Using the spin of an open shell in a 2-RDM bound: 5 electrons in 5 orbitals of the thioformyl radical with its C–S bond stretched to 1.75 Å

The thioformyl radical (CHS, SMILES [CH]=S), with its C–S bond stretched from 1.56 to 1.75 Å. It lies in the xy plane. We keep 5 electrons in 5 localized ROHF/6-31G orbitals of the doublet, and freeze the other 18. Filled in the mean field: 1 = σ(C–S), 2 = π(C–S). Half filled: 3 = π*(C–S). Empty: 4 = σ*(C–S), 5 = πz*(C–S).

H = Σ h_pq E_pq + ½ Σ (pq|rs)(E_pq E_rs − δ_qr E_ps), where E_pq = a_p†a_q + b_p†b_q, and a and b annihilate up and down electrons. Our bounds are for this finite model, defined by these rounded integrals, with h_pq = h_qp, (pq|rs) = (qp|rs) = (rs|pq) and all others zero. All energies are in millihartree.
h11 = −2625, h22 = −1899, h33 = −1866, h44 = −1748, h55 = −1894, h12 = −5, h13 = 20, h14 = −91, h23 = −109, h24 = −46, h34 = −39
(11|11) = 621, (11|22) = 395, (11|33) = 440, (11|44) = 527, (11|55) = 454, (22|22) = 430, (22|33) = 319, (22|44) = 391, (22|55) = 331, (33|33) = 527, (33|44) = 406, (33|55) = 439, (44|44) = 498, (44|55) = 425, (55|55) = 472
(12|12) = 34, (13|13) = 33, (14|14) = 124, (15|15) = 31, (23|23) = 69, (24|24) = 21, (25|25) = 12, (34|34) = 32, (35|35) = 30, (45|45) = 27
(11|12) = 5, (11|13) = −14, (11|14) = 71, (11|23) = 39, (11|24) = 18, (11|34) = 8, (22|12) = −15, (22|13) = −14, (22|14) = −41, (22|23) = −46, (22|24) = 16, (22|34) = 21, (33|12) = 27, (33|13) = 36, (33|14) = 91, (33|23) = 96, (33|34) = −23, (44|12) = −2, (44|13) = −18, (44|14) = 37, (44|23) = 13, (44|24) = 11, (44|34) = 5, (55|12) = 9, (55|13) = 9, (55|14) = 76, (55|23) = 53, (55|24) = 5, (55|34) = −14
(12|13) = 18, (12|14) = 16, (12|23) = 14, (12|24) = −14, (12|34) = 14, (13|14) = 18, (13|23) = 23, (13|24) = 6, (13|34) = 9, (14|23) = 64, (14|24) = −3, (14|34) = −27, (15|25) = 6, (15|35) = 14, (15|45) = 19, (23|34) = −20, (24|34) = 1, (25|35) = 8, (25|45) = 5, (35|45) = 7

How cheaply can we narrow the window on the energy E of the lowest doublet, and how much comes from its spin alone? The variational 2-RDM (two-electron reduced density matrix) lower bound, or bootstrap, is a semidefinite program. Its unknowns are the one- and two-body moments (expectation values), and it minimizes ⟨H⟩ under conditions that the true state meets. The moments that it finds, the minimizer, need not be those of any state. They can be taken real, and averaged over spin rotations and the changes of orbitals' signs that leave H unchanged. For an open shell, averaging over rotations makes the program smaller but the bound weaker. We start with the sum rules ⟨N⟩ = 5, ⟨E_pq N⟩ = 5⟨E_pq⟩ and ⟨S²⟩ = ¾, and with ⟨O†O⟩ ≥ 0 for every O that removes two electrons (the P condition), adds two (Q) or moves one (G). Our plan from the start is to take the state with Sz = S in place of the average over rotations. In the first step we compare that with some cheap conditions, and then we set a target for the gap. At each later step we try further conditions, going on to larger ones, up to a limit, if none gains much. We shortlist them by their results, and from that list keep the cheapest that meets the target, or else the cheapest that gains at least nine tenths as much as the best.

For orbital 1, say, α1 = a1†a1, β1 = b1†b1, α1′ = 1 − α1, n1 = E11, m1 = 2 − n1, q1 = n1 − 1, S1 is its spin, and z1, s1 and d1 project on zero, single and double occupation. A configuration lists the number of electrons in each orbital. The upper bound comes from a truncated configuration-interaction (CI) trial state, here CI in the configurations 22100, 11210, 21200, 02120, 21110, 21002, 02102, 20102, 12002, 12020, 20120 and 12110, at −6955.41. Its main configurations, with their weights rounded down, are 22100 97.5%, 11210 0.68%, 02120 0.52%, 21200 0.51%, 21110 0.24%, 21002 0.16%. We build several such states with the help of full CI, which is affordable here, and pick one with a small error. Full CI also guides the search, by showing how much is left to gain. Numbers are computed in floating point unless they are called proved. Proved bounds are rounded outwards. Unproved energies and gains can be off by 1 in their last digit, as we round them so that they add up. Working uses the printed numbers, an expectation value given without working uses the unrounded moments, and a 0 may be a small number rounded.

Step 1. P, Q and G give −6963.01, which leaves a gap of 7.60. We show a few of the moments, rounded, in units of 10⁻⁴. We mostly pick ones that differ a lot from the trial state's, or that a test below depends on.
moment | meaning | trial state | minimizer
n5 | electrons in πz*(C–S) | 64 | 922
q3 | excess electrons in π*(C–S) | 94 | −377
z1 | σ(C–S) empty | 58 | 110
m1n5 | holes in σ(C–S) times electrons in πz*(C–S) | 33 | 462
S3·S5 | spin correlation of π*(C–S) and πz*(C–S) | 0 | 90
S4·S5 | spin correlation of σ*(C–S) and πz*(C–S) | 0 | 51
E32 | an electron from π(C–S) to π*(C–S) | 707 | 1082
Against the trial state, the minimizer changes the terms of H that move no electrons by +21.2. Among the others, it saves most on moving an electron from π(C–S) to π*(C–S) (−7.8), then two electrons from σ(C–S) and π(C–S) to π*(C–S) and σ*(C–S) (−3.8), then an electron from σ(C–S) to σ*(C–S) (−3.3).

In this step we search separately for inequalities that involve the total spin, and reserve up to two numbered tests for them, even if other kinds of test promise more. To find the other numbered tests, we scan thousands of simple inequalities and equations at the minimizer, and pick a few that it breaks, favouring short ones with a large estimated gain.

(1) While πz*(C–S) holds one electron, the other orbitals have spin 0 or 1, to make ½ in all. Then S5·S = ½(S² + S5² − (S − S5)²) is ¾ or −¼. So S5·S ≤ ¾ s5.
⟨S5·S⟩ = ⟨¾ s5 + S1·S5 + S2·S5 + S3·S5 + S4·S5⟩ = ¾(565) + (−12) + (−48) + 90 + 51 ≈ 505
⟨¾ s5 − S5·S⟩ = ¾(565) − 505 ≈ −81, which is impossible. The trial state gives 0.

(2) An odd number of electrons in σ(C–S), σ*(C–S) and πz*(C–S) leaves a net spin. With Y = m1 − n4 − n5 + 1 and T = S1 + S4 − S5, Y + 2Tz is odd, so its square is at least 1, and averaging over rotations gives 3Y² + 4T² ≥ 3.
⟨Y²⟩ = ⟨1 + 3 m1 − n4 − n5 + 2 z1 + 2 d4 + 2 d5 − 2 m1n4 − 2 m1n5 + 2 n4n5⟩ = 10000 + 3(283) − 315 − 922 + 2(110) + 2(102) + 2(178) − 2(468) − 2(462) + 2(346) = 9224
⟨T²⟩ = ⟨¾ s1 + ¾ s4 + ¾ s5 + 2 S1·S4 − 2 S1·S5 − 2 S4·S5⟩ = ¾(64) + ¾(111) + ¾(565) + 2(−58) − 2(−12) − 2(51) = 361
⟨3Y² + 4T² − 3⟩ = 3(9224) + 4(361) − 30000 = −884, which is impossible. The trial state gives 26.6.

(3) The spin of σ*(C–S) can couple to σ(C–S) only while that holds one electron, and S1·S4 is −¾ in a singlet and ¼ in a triplet. So S1·S4 ≥ −¾ s1.
⟨¾ s1 + S1·S4⟩ = ¾(64) + (−58) = −10, which is impossible. The trial state gives 11.1. Mixing in 10/21.1 ≈ 47% of the trial state would repair it, so alone it can close at most that much of the gap.

Erdahl's T1 condition is ⟨O†O + OO†⟩ ≥ 0 for any sum O of products of three annihilators. The three-body terms cancel. T2 is like T1, but for products of a creator followed by two annihilators. T2′ extends T2 by letting each of its two squares add its own single annihilators, on any of the same orbitals, to O. Braces limit O to some orbitals. Three sets in braces give the orbitals for each of O's three factors. Doublet or quartet limits O to that spin. We can ask that a few orbitals have a positive reduced density matrix, with only the electron numbers and spins that the other orbitals can complete. Its higher moments are new unknowns, shared with any other condition on those orbitals.
A condition's cost is its number of Lagrange multipliers: one for an equation or inequality, and r(r + 1)/2 for each spin block with r rows, which makes 1000 for P, Q and G. Its least eigenvalue is that of its matrix at the current minimizer, in the moments' units, with a row for each distinct product of operators. Its gain is the rise in the bound when we add it and solve again. A density matrix has a row for each allowed state. Higher moments are chosen to make the least eigenvalue as large as possible, even where kept conditions share them.
Instead of averaging over rotations, we can take the member |ψ⟩ of the multiplet with Sz = S. Its up and down moments are then separate unknowns, the sum rules say that N↑ − 3, N↓ − 2 and S₊ = Σ a_p†b_p annihilate it, and each block has one change in Sz instead of one spin.
To search for good orbitals for a type of condition, we estimate the gains of many choices, solve with up to three of the most promising, and list the best. Other candidates may just take the orbitals of a numbered test. In all we solve with 18 conditions, and list 11.
condition | cost | least eigenvalue | gain
(1) alone | 1 | – | 0.09
(2) alone | 1 | – | 0.27
(3) alone | 1 | – | 0.05
(1) for every choice of orbitals | 5 | – | 0.09
(3) for every choice of orbitals | 20 | – | 0.05
(2) for every choice of orbitals | 30 | – | 0.29
density matrix of {1,2,3} | 103 | −8.7 | 1.43
doublet T2 on {1,4}†{2,3,4}{2,3,4} | 171 | −76 | 0.61
T1 on {1,2,3,4} | 220 | −78 | 2.02
T2′ on {1,2,3}†{1}{3,4} | 231 | −37 | 1.01
P, Q and G for Sz = S | 2795 | – | 4.84
Taking Sz = S gains most in this table, but we put a low cap on the others' cost. Adding all of T1 instead would gain 4.90 at a cost of 875. As planned, we take Sz = S from now on, and the gap falls to 2.76. We set a target of 0.7.

Step 2.
moment | meaning | trial state | minimizer
n5 | electrons in πz*(C–S) | 64 | 336
m1n5 | holes in σ(C–S) times electrons in πz*(C–S) | 33 | 248
α3 − β3 | spin density of π*(C–S) | 9817 | 9615
α5 − β5 | spin density of πz*(C–S) | 0 | 202
E32 | an electron from π(C–S) to π*(C–S) | 707 | 746

The negative eigenvalues of the whole T2 matrix, over spin orbitals, add up to −2833 in those units, with most weight on products of the orbitals 3†14 (6%), 4†14 (5%), 1†14 (5%) and 2†14 (4%).

(4) In a doublet, the spins of σ(C–S) and σ*(C–S) are correlated equally along every axis, since 3 S1z S4z − S1·S4 has spin 2, which can't couple ½ to ½.
⟨3 S1z S4z − S1·S4⟩ = ⟨−½ α1′α4 + ½ β1′α4 + ½ α1′β4 + a1†b4†b1a4 − ½ β1′β4⟩ = −½(115) + ½(84) + ½(80) + 27 − ½(110) = −3.5, which is impossible.

(5) X = α4 + β5 − α1′ takes integer values, so X(X − 1) ≥ 0.
⟨½X(X − 1)⟩ = ⟨α1′ − α1′α4 − α1′β5 + α4β5⟩ = 118 − 115 − 28 + 14 = −11, which is impossible. The trial state gives 0.

Spin-resolved P, Q and G count only the part of O|ψ⟩ whose spin equals its Sz = M ≥ 0. With O′ = [S₊, O] and O″ = [S₊, O′], its squared norm is ⟨O†O⟩ − ⟨O′†O′⟩/(2M + 2) + ⟨O″†O″⟩/(2(2M + 2)(2M + 3)). The quadrupole sum rules say that all two-body operators of spin 2 have zero expectation in a doublet.
We solve with 10 conditions, and list 8.
condition | cost | least eigenvalue | gain
(5) alone | 1 | – | 0.03
density matrix of {1,2} | 26 | – | 0.01
T2 on {1,3}†{1}{4} | 48 | −8.1 | 0.06
quadrupole sum rules | 55 | – | 0.20
T2′ on {1,3}†{1}{4} | 162 | −9.2 | 0.09
spin-resolved P | 380 | −11 | 0.06
spin-resolved Q | 380 | −14 | 0.09
spin-resolved G | 1600 | −25 | 0.42
We keep spin-resolved G, and the gap falls to 2.34.

Step 3.
moment | meaning | trial state | minimizer
n5 | electrons in πz*(C–S) | 64 | 327
q3 | excess electrons in π*(C–S) | 94 | −19
α3 − β3 | spin density of π*(C–S) | 9817 | 9613
α5 − β5 | spin density of πz*(C–S) | 0 | 192
E32 | an electron from π(C–S) to π*(C–S) | 707 | 761

The negative eigenvalues of T1 add up to −479, led by 145 (13%), 134 (11%), 234 (8%) and 124 (8%). Those of T2 add up to −2114, led by 3†14 (6%), 4†14 (5%), 2†14 (5%) and 1†14 (5%).

(6) In a doublet, the spins of π(C–S) and πz*(C–S) are correlated equally along every axis, since 3 S2z S5z − S2·S5 has spin 2, which can't couple ½ to ½.
⟨3 S2z S5z − S2·S5⟩ = ⟨−½ α2′α5 + ½ β2′α5 + ½ α2′β5 + a2†b5†b2a5 − ½ β2′β5⟩ = −½(79) + ½(91) + ½(11) + 12 − ½(62) = −7.5, which is impossible.

We solve with 16 conditions, and list 10.
condition | cost | least eigenvalue | gain
density matrix of {1,2} | 26 | – | 0.00
T2 on {1,3}†{1}{4} | 48 | −8.1 | 0.05
quadrupole sum rules | 55 | – | 0.19
T1 on {1,2,4} | 92 | −17 | 0.16
T2′ on {1,3}†{1}{4} | 162 | −8.1 | 0.07
spin-resolved Q | 380 | −10 | 0.05
spin-resolved P | 380 | −8.3 | 0.03
T2 on {1,2,3}†{1}{2,4} | 384 | −14 | 0.28
T2′ on {1,2,3}†{4}{1,4} | 432 | −11 | 0.21
T1 on {1,4}{1,2,4}{2,3,4} | 440 | −28 | 0.87
We keep T1 on {1,4}{1,2,4}{2,3,4}, and the gap falls to 1.47.

Step 4.
moment | meaning | trial state | minimizer
n5 | electrons in πz*(C–S) | 64 | 218
m1n5 | holes in σ(C–S) times electrons in πz*(C–S) | 33 | 149
α3 − β3 | spin density of π*(C–S) | 9817 | 9681
α5 − β5 | spin density of πz*(C–S) | 0 | 104
E32 | an electron from π(C–S) to π*(C–S) | 707 | 747
Against the trial state, the minimizer changes the terms of H that move no electrons by +4.86. Among the others, it saves most on moving an electron from π(C–S) to π*(C–S) (−1.34), then a pair from σ(C–S) to σ*(C–S) (−0.99), then a pair from σ(C–S) to πz*(C–S) (−0.70).

The negative eigenvalues of T2 add up to −966, led by 3†14 (6%), 1†14 (5%), 1†23 (4%) and 2†14 (4%).

(7) X = β4 + α5 − β1′ takes integer values, so X(X − 1) ≥ 0.
⟨½X(X − 1)⟩ = ⟨β1′ − β1′β4 − β1′α5 + β4α5⟩ = 113 − 97 − 53 + 27 = −10, which is impossible. The trial state gives 2.2. So alone it can close at most 10/12.2 ≈ 82% of the gap.

We solve with 10 conditions, and list 8.
condition | cost | least eigenvalue | gain
(7) alone | 1 | – | 0.04
quadrupole sum rules | 55 | – | 0.14
T2′ on {3}†{1}{4} | 92 | −1.6 | 0.00
density matrix of {1,3,4} | 205 | – | 0.27
spin-resolved Q | 380 | −3.9 | 0.02
spin-resolved P | 380 | −5.7 | 0.02
T2 on {1,2,3}†{1}{3,4} | 384 | −13 | 0.13
T2 on {1,2,3}†{1}{2,4} | 384 | −13 | 0.09
We keep the density matrix of {1,3,4}, and the gap falls to 1.20.

Step 5.
moment | meaning | trial state | minimizer
n5 | electrons in πz*(C–S) | 64 | 205
m1n4 | holes in σ(C–S) times electrons in σ*(C–S) | 293 | 328
α3 − β3 | spin density of π*(C–S) | 9817 | 9695
α5 − β5 | spin density of πz*(C–S) | 0 | 102
E32 | an electron from π(C–S) to π*(C–S) | 707 | 742

The negative eigenvalues of T1 add up to −154, led by 145 (18%), 235 (9%), 234 (8%) and 134 (6%). Those of T2 add up to −594, led by 2†14 (6%), 3†14 (5%), 1†23 (4%) and 1†14 (4%).

(8) This tests the amplitude for moving an electron from σ(C–S) to π*(C–S) with the T2 operators u = a1†b1b4, v = a3†b1b4, w = a2†b1b4 and x = a4†b3b4, writing (u,v) for ⟨u†v + vu†⟩.
(u,u) = ⟨α1′β1β4 + α1β1′β4′⟩ = ⟨β1′ − α1′β1′ + α1′β4 − β1′β4⟩ = 114 − 69 + 59 − 97 = 7
(v,v) = ⟨β1α3′β4 + β1′α3β4′⟩ = ⟨β4 + β1′α3 − β1′β4 − α3β4⟩ = 105 + 89 − 97 − 90 = 7
(w,w) = ⟨β1α2′β4 + β1′α2β4′⟩ = ⟨β1′ − β1′α2′ − β1′β4 + α2′β4⟩ = 114 − 12 − 97 + 9 = 14
(x,x) = ⟨β3α4′β4 + β3′α4β4′⟩ = ⟨α4 − β3α4 + β3β4 − α4β4⟩ = 139 − 70 + 30 − 66 = 33
(u,v) = ⟨a3†a1β1′ − a3†a1β4⟩ = 7 − 13 = −6
(u,w) = ⟨a2†a1β1′ − a2†a1β4⟩ = −4 − 1 = −5
(u,x) = ⟨−a4†b1†b3a1⟩ = −1
(v,w) = ⟨a3†a2β1′ − a3†a2β4⟩ = −7 − 1 = −8
(v,x) = ⟨−a4†b1†b3a3⟩ = 1
(w,x) = ⟨−a4†b1†b3a2⟩ = 14
For O = 3u + 3v + 2w − x, (O,O) = 9(7) + 9(7) + 4(14) + 33 + 18(−6) + 12(−5) − 6(−1) + 12(−8) − 6(1) − 4(14) = −105, which is impossible. The trial state gives 69.

We solve with 14 conditions, and list 10.
condition | cost | least eigenvalue | gain
(8) with any coefficients | 10 | −4.5 | 0.03
density matrix of {1,2} | 26 | – | 0.00
quadrupole sum rules | 55 | – | 0.09
T2 on {1,2,3}†{1}{4} | 102 | −3.4 | 0.02
T2′ on {1,2} | 216 | 10 | 0.00
spin-resolved P | 380 | −2.2 | 0.01
spin-resolved Q | 380 | −2.2 | 0.02
T1 on {1,2,3,5} | 620 | −9.8 | 0.06
density matrices of {1,2,3}, {1,2,4}, {1,2,5} and {2,3,4} | 820 | – | 0.35
T2 on {1,2,3,4}†{1}{1,3,4} | 884 | −4.5 | 0.08
We keep the density matrices of {1,2,3}, {1,2,4}, {1,2,5} and {2,3,4}, and the gap falls to 0.85.

Step 6. The unit is now 10⁻⁵.
moment | meaning | trial state | minimizer
n5 | electrons in πz*(C–S) | 642 | 1356
m1n4 | holes in σ(C–S) times electrons in σ*(C–S) | 2927 | 3131
α3 − β3 | spin density of π*(C–S) | 98171 | 97525
α5 − β5 | spin density of πz*(C–S) | 0 | 458
E32 | an electron from π(C–S) to π*(C–S) | 7069 | 7314

The negative eigenvalues of T1 add up to −519, led by 145 (13%), 234 (8%), 235 (8%) and 134 (8%). Those of T2 add up to −2105, led by 3†14 (6%), 1†14 (4%), 4†14 (4%) and 3†24 (4%).

(9) This tests the amplitude for moving an electron from σ(C–S) to π*(C–S) with the T2 operators u = a3†b1b4, v = a1†b1b4, w = a2†b1b4 and x = a3†b2b4.
(u,u) = ⟨β1α3′β4 + β1′α3β4′⟩ = ⟨β4 + β1′α3 − β1′β4 − α3β4⟩ = 79
(v,v) = ⟨α1′β1β4 + α1β1′β4′⟩ = ⟨β1′ − α1′β1′ + α1′β4 − β1′β4⟩ = 89
(w,w) = ⟨β1α2′β4 + β1′α2β4′⟩ = ⟨β1′ − β1′α2′ − β1′β4 + α2′β4⟩ = 205
(x,x) = ⟨β2α3′β4 + β2′α3β4′⟩ = ⟨β4 + β2′α3 − β2′β4 − α3β4⟩ = 1079
(u,v) = ⟨a3†a1β1′ − a3†a1β4⟩ = −77
(u,w) = ⟨a3†a2β1′ − a3†a2β4⟩ = −38
(u,x) = ⟨−b2†b1α3 + b2†b1β4⟩ = 148
(v,w) = ⟨a2†a1β1′ − a2†a1β4⟩ = −35
(v,x) = ⟨−a3†b1†b2a1⟩ = −66
(w,x) = ⟨−a3†b1†b2a2⟩ = 23
For O = 14u + 12v + 4w − x, (O,O) = 196(79) + 144(89) + 16(205) + 1079 + 336(−77) + 112(−38) − 28(148) + 96(−35) − 24(−66) − 8(23) = −3573, which is impossible. The trial state gives 9413. So alone it can close at most 3573/12986 ≈ 28% of the gap.

We solve with 18 conditions, and list 12.
condition | cost | least eigenvalue | gain
(9) alone | 1 | – | 0.00
quadrupole sum rules | 55 | – | 0.04
density matrix of {1,4,5} | 205 | – | 0.04
T2′ on {1,2} | 216 | 69 | 0.00
spin-resolved Q | 380 | −9.7 | 0.00
spin-resolved P | 380 | −2.7 | 0.00
T2 on {1,2,3}†{4}{1,2} | 384 | −13 | 0.01
T2 on {1,2,3}†{4}{1,2,3,4} | 1020 | −29 | 0.02
T2′ on {1,2,3,4}†{4}{1,2} | 1128 | −14 | 0.01
T2′ on {1,2,3} | 1896 | 15 | 0.00
T2 on {1,2,3,4}†{1,2,4}{1,2,4} | 2508 | −30 | 0.03
all of T1 | 2660 | −89 | 0.16
We keep all of T1, and the gap falls to 0.69.

That meets the target. All three spin-resolved conditions and the quadrupole sum rules, in place of our additions, would leave 2.10. Leaving out each addition in turn would lose 0.02, 0.00, 0.04, 0.05 and 0.16. So T1 on {1,4}{1,2,4}{2,3,4}, the costliest that the target can spare, could now be dropped, which would save 440 and leave a gap of 0.69. For comparison, P, Q and G for Sz = S would leave 0.81 with all of T1 at a cost of 2660, or 0.53 with all of T2′ at a cost of 36960.

For the conditions that we kept, the Lagrange multipliers write H as a constant plus terms with nonnegative expectation values (a sum-of-squares certificate, too long to print). Rounding them and the trial state, checking in exact arithmetic and rounding the result outwards proves −6956.10 ≤ E ≤ −6955.41.
Evaluating the certificate in the trial state shows where the remaining gap is, rounded so as to add up: 0.04 in P, 0.08 in Q, 0.02 in G, 0.19 in spin-resolved G, 0.04 in the density matrix of {1,3,4}, 0.11 in the density matrices of {1,2,3}, {1,2,4}, {1,2,5} and {2,3,4} and 0.21 in all of T1. The other condition has under 0.01. Full CI gives −6955.94, so 0.53 of the gap is the trial state's own error.